The anatomy of a DQG certificate for Be₂⁺ at 3.8 Å, (3e, 8o)

The bond is stretched from 2.25 to 3.8 Å. H is the Coulomb Hamiltonian of 3 electrons in the 8 natural orbitals of a ²B₁u CASSCF/def2-SVP solution, with 2 inner orbitals (1 ag, 1 b₁u) kept full. This finite model is defined by its integrals in double precision, and its lower bounds say nothing about the continuum.

Orbitals (D2h labels; main atomic weights):
1 (ag): σ; Be 2s 98%
2 (b₁u): σ*; Be 2s 98%
3 (ag): σ; Be 2p 92%
4 (b₂u), 5 (b₃u): π; Be 2p 100%
6 (b₂g), 7 (b₃g): π*; Be 2p 99%
8 (b₁u): σ*; Be 2p 96%

The determinant Φ with occupations |21000000⟩ and unpaired spins up lies at −28.8265 hartree. E is H's lowest doublet eigenvalue, in millihartree (mEh) from there, and −E will be called the correlation energy. Which spin and symmetry blocks of the D, Q and G conditions carry the lower bound, and which squares hold its slack?

Energy bounds are rounded outwards (lower ones down, upper ones up). The gaps and percentages that follow come from the printed numbers, except the channels' shares in Φ and Ψ, which are rounded to add up to 100%.

⟨H⟩ is linear in the one- and two-electron density matrices (the moments), so its minimum under conditions that every state obeys is a lower bound, here certified in interval arithmetic. The minimizing moments are called the optimum. With annihilators a, occupations n = a†a and their total N, ⟨B†B⟩ ≥ 0 for any linear combination B of monomials aa (D), a†a† (Q) or a†a (G). For aaa (T1) or a†aa (T2), the three-electron terms cancel in ⟨B†B + BB†⟩ ≥ 0. T2′ is ⟨B†B + CC†⟩ ≥ 0, where C is of type a†aa and B adds single annihilators to it. The moments are averaged over the doublet (Φ's and Ψ's below, too), and obey the sum rules ⟨S²⟩ = 3/4 and ⟨X(N − 3)⟩ = 0 for X = 1 or a†a. So the 3 electrons form 3/2 singlet and 3/2 triplet pairs, and the 13 holes 24 and 54. The singlet operators are P(p,q) = (a_p↑a_q↓ + a_q↑a_p↓)/√2, P(p,p) = a_p↑a_p↓ and C(p,q) = (a†_p↑a_q↑ + a†_p↓a_q↓)/√2, and the triplets are represented by R(p,q) = a_p↑a_q↑ and M(p,q) = a†_p↑a_q↓. Each condition thus splits into a singlet and a triplet channel, which are matrices with a row for each operator.

Full CI (26 ²B₁u functions) gives a state Ψ with the leading weights |21000000⟩ 0.887, |11100000⟩ 0.035, |01200000⟩ 0.014, |10001100⟩ 0.013, |10010010⟩ 0.013, |01020000⟩ 0.0083 and occupations 1.842, 0.967, 0.069, 0.031, 0.031, 0.023, 0.023, 0.014. Ψ proves E ≤ −51.02 and is numerically exact, so a lower bound's gap to that is its own slack. DQG gives E ≥ −62.84 in 0.1 s, a gap of 11.82 mEh, or 23% of the correlation energy.

The multipliers found write H − L = Σ w B†B, with L the bound and w ≥ 0 in mEh, up to the sum rules and the spin average. So in Φ the squares add up to −L = 62.84 mEh. These are the largest, with the leading terms of each normalized B (all such details are uncertified).
block | terms of B that annihilate Φ | its other terms | w | ⟨B†B⟩ in Φ | product
D singlet B₁u | 0.60 P(4,7) + 0.60 P(5,6) + 0.31 P(3,8) + … | 0.35 P(1,2) | 334 | 0.061 | 20.4
D singlet Ag | 0.46 P(6,6) + 0.46 P(7,7) + 0.38 P(4,4) + … | 0.21 P(1,1) | 339 | 0.044 | 14.9
G singlet B₁u | 0.50 C(1,2) − 0.43 C(2,3) + 0.36 C(3,8) + … | 0.23 C(2,1) − 0.13 C(3,2) + 0.07 C(8,1) | 259 | 0.040 | 10.4
Q singlet Ag | 0.74 P†(1,1) + 0.65 P†(2,2) + … | 0.10 P†(3,3) + 0.08 P†(2,8) + 0.07 P†(4,4) + 0.07 P†(5,5) + 0.04 P†(8,8) + … | 110 | 0.028 | 3.08
That is 78% of the sum.

In Ψ they add up to the gap, and the bound would be exact if every B annihilated Ψ. These are the largest there.
block | terms of B that annihilate Φ | its other terms | w | ⟨B†B⟩ in Ψ | product
G singlet B₁u | 0.50 C(1,2) − 0.43 C(2,3) + 0.36 C(3,8) + … | 0.23 C(2,1) − 0.13 C(3,2) + 0.07 C(8,1) | 259 | 0.010 | 2.59
Q singlet Ag | 0.74 P†(1,1) + 0.65 P†(2,2) + … | 0.10 P†(3,3) + 0.08 P†(2,8) + 0.07 P†(4,4) + 0.07 P†(5,5) + 0.04 P†(8,8) + … | 110 | 0.020 | 2.20
Q singlet B₁u | 0.97 P†(1,2) + … | −0.18 P†(2,3) + 0.08 P†(4,7) + 0.08 P†(5,6) + 0.06 P†(3,8) | 91.7 | 0.023 | 2.11
D triplet Ag | 0.82 R(2,8) + 0.58 R(1,3) | none above 0.01 | 221 | 0.0062 | 1.37
That is 70% of the sum.

Each channel's share of those two sums, over all its squares before rounding, and the bound without it:
channel | rows | in Φ | in Ψ | E ≥ without it | factor on the gap
D singlet | 36 | 61% | 11% | −135.9 | ×7.18
D triplet | 28 | 2% | 19% | −73.5 | ×1.90
Q singlet | 36 | 10% | 36% | −72.5 | ×1.82
Q triplet | 28 | < 1% | < 1% | −62.84 | ×1.00
G singlet | 64 | 25% | 31% | −91.2 | ×3.40
G triplet | 64 | 2% | 3% | −63.13 | ×1.02

Without the D singlet, the optimum violates D, for example on orbitals 2 [σ*] and 3 [σ]. Take B₁ = a₂↓a₂↑ and B₂ = a₃↓a₃↑.
rounded mean of | Ψ | optimum
B₁†B₁ = n₂↑n₂↓ | 0.001 | 0.293
B₂†B₂ = n₃↑n₃↓ | 0.014 | −0.005
B₁†B₂ = a†₂↑a†₂↓a₃↓a₃↑ | 0.000 | −0.111
The last column's −0.005 for B₂ is already impossible, and the cross term makes it worse. For B = B₁ + 2B₂, ⟨B†B⟩ = 0.293 − 4×0.005 − 4×0.111 = −0.171, against 0.057 in Ψ.

Without the G singlet, the optimum violates G, for example on orbitals 1 [σ] and 2 [σ*]. Take B₁ = a†₂↓a₁↓ and B₂ = a†₁↑a₂↑.
rounded mean of | Ψ | optimum
B₁†B₁ = n₁↓(1−n₂↓) = n₁↓ − n₁↓n₂↓ | 0.474 | 0.255
B₂†B₂ = (1−n₁↑)n₂↑ = n₂↑ − n₁↑n₂↑ | 0.037 | 0.061
B₁†B₂ = a†₁↓a₂↓a†₁↑a₂↑ = a†₁↑a†₁↓a₂↓a₂↑ | 0.000 | −0.200
In the last column the cross term's size exceeds the Cauchy–Schwarz limit √(0.255×0.061) = 0.125. For B = B₁ + B₂, ⟨B†B⟩ = 0.255 + 0.061 − 2×0.200 = −0.084, against 0.511 in Ψ.

Without the D triplet, the optimum violates D, for example on orbitals 1 [σ] and 4 [π]. For B = a₄↑a₁↑, B†B = n₁↑n₄↑ has the mean 0.003 in Ψ, but −0.009 in that optimum.

Without the Q singlet, the optimum violates Q, for example on orbitals 1 [σ] and 2 [σ*]. Take B₁ = a†₁↑a†₁↓ and B₂ = a†₂↑a†₂↓.
rounded mean of | Ψ | optimum
B₁†B₁ = (1−n₁↑)(1−n₁↓) = 1 − n₁↑ − n₁↓ + n₁↑n₁↓ | 0.045 | 0.071
B₂†B₂ = (1−n₂↑)(1−n₂↓) = 1 − n₂↑ − n₂↓ + n₂↑n₂↓ | 0.034 | 0.053
B₁†B₂ = a₁↓a₁↑a†₂↑a†₂↓ = a†₂↑a†₂↓a₁↓a₁↑ | 0.000 | −0.168
In the last column the cross term's size exceeds the Cauchy–Schwarz limit √(0.071×0.053) = 0.061. For B = B₁ + B₂, ⟨B†B⟩ = 0.071 + 0.053 − 2×0.168 = −0.212, against 0.079 in Ψ.

Dropping a single symmetry block of G gives these lower bounds, and factors on the gap.
symmetry | rows | singlet | triplet
Ag | 12 | −64.02 (×1.10) | −62.99 (×1.01)
B₁g | 4 | −62.92 (×1.01) | −62.84 (×1.00)
B₂g | 8 | −62.84 (×1.00) | −62.84 (×1.00)
B₃g | 8 | −62.84 (×1.00) | −62.84 (×1.00)
Au | 4 | −62.84 (×1.00) | −62.84 (×1.00)
B₁u | 12 | −87.2 (×3.06) | −62.88 (×1.00)
B₂u | 8 | −64.20 (×1.12) | −62.84 (×1.00)
B₃u | 8 | −64.20 (×1.12) | −62.84 (×1.00)

Adding three-index channels to DQG, one at a time:
added | rows | E ≥ | gap closed | seconds
T1 doublet | 168 | −59.15 | 31% | 0.1
T1 quartet | 56 | −62.84 | 0% | 0.1
T2′ doublet | 520 | −58.09 | 40% | 0.7
T2′ quartet | 224 | −61.92 | 7.8% | 0.3
all four | 968 | −55.33 | 64% | 1.1